Extinction rate of a population with double branching, pair reproduction and erosion

Each site of an infinite chain is empty (0) or holds a particle (1). Strings of adjacent sites change as follows:
1 → 0 at rate 1
010 → 111 at rate 1.5
110 → 111 and 011 → 111 at rate 0.5 each
10 → 00 and 01 → 00 at rate 0.25 each
Bound the gap α above the empty state: the supremum of the rates at which the mean particle number decays exponentially from every finite start.

Bounds are rounded outwards (lower ones down, upper ones up). The percentage width comes from the printed bounds.

Let [w] count the occurrences of a pattern w, with * for any site, and let a prime denote the expected rate of change. Empty sites can be eliminated, as in [10] = [1] − [11]. Then
[1]′ = 1.5[1] − 4.5[11] + 2[111]
[11]′ = 3[1] − 7.5[11] + 3[1*1] − 0.5[111] − [1*11] − [11*1] + 2[1111]
[1*1]′ = 1.5[1] − 2[11] − 3[1*1] + [111] + 3[1**1] − 1.25[1*11] − 1.25[11*1] − [1**11] + [1*111] − [11**1] + [111*1]
[111]′ = 1.5[1] − 2[11] + 3[1*1] − 6[111] + 0.5[1*11] + 0.5[11*1] − 0.5[1111] − 2[11*11] + 2[11111]

Lower bounds. These equations need not close. It is enough to find a combination F, at least a multiple of the particle number, with F′ ≤ −γF in every finite configuration; then α ≥ γ.
- F = [1] has F′ = 1.5[1] − 4.5[11] + 2[111]. On the configurations 1, 11, 101, 111, 1001, 1011, 1101, 1111, −F′/F is −1.50, 0.75, −1.50, 0.83, −1.50, 0, 0, 0.88. In general −F′ + 1.5F = 2.5[11] + 2[011] ≥ 0, which does not show decay.
- F = 2[1] − [11] = [1] + [01] has F′ = −1.5[11] − 3[1*1] + 4.5[111] + [1*11] + [11*1] − 2[1111]. On the configurations 1, 11, 101, 111, 1001, 1011, 1101, 1111, −F′/F is 0, 0.50, 0.75, 0.38, 0, 0.70, 0.70, 0.30. In general −F′ = 0.5[011] + 2[101] + [0011] + [0101] ≥ 0, which does not show decay.
- F = 20[1] − 13[11] − 3[1*1] + 5[111] = 9[1] + 6[01] + 3[001] + 2[010] has F′ = −6[1] + 3.5[11] − 15[1*1] + 13.5[111] − 9[1**1] + 19.25[1*11] + 19.25[11*1] − 28.5[1111] + 3[1**11] − 3[1*111] + 3[11**1] − 10[11*11] − 3[111*1] + 10[11111]. On the configurations 1, 11, 101, 111, 1001, 1011, 1101, 1111, −F′/F is 0.30, 0.31, 0.73, 0.35, 0.53, 0.44, 0.44, 0.34. In general −F′ − 0.29F = 0.02[1] + 0.18[010] + 0.37[111] + 6.25[0101] + [0111] + 3.63[1001] + 5.62[1010] + 0.63[00011] + 3[01001] + 4[01010] + 2.37[10010] ≥ 0, so α ≥ 0.29.

Upper bounds. Ending the process once its particles span more than 3 sites only speeds the decay. The shapes 1, 11, 101, 111 then have the generator G = [[−3,0,0,1.5], [2.5,−3.5,0,1], [3,0,−6,0], [0,2.5,1,−4.5]]. The vector f = (27, 42, 16, 35) has −Gf = (28.5, 44.5, 15, 36.5) ≤ 1.06f, so α ≤ 1.06. Widths 2, 4, 6, 9, 12 with f optimized give 3.01, 0.671, 0.462, 0.393, 0.3781 (the last in 4 s).

An F with F′ ≥ −γF likewise gives α ≤ γ. Linear programs over the patterns up to each length, verified in integers, give:
length | α ≥ | α ≤ | seconds
1 | fails (≈ −1.5) | 1.00 | 0.2
2 | none | 0.776 | 0.2
3 | 0.309 | 0.554 | 0.2
4 | 0.361 | 0.458 | 0.2
5 | 0.3716 | 0.415 | 0.3
6 | 0.3734 | 0.397 | 0.7
8 | 0.3739 | 0.3817 | 11

So 0.3739 ≤ α ≤ 0.3781, a width of 1.1% of the upper bound. Of the lengths tried, 3 is the first to prove exponential extinction.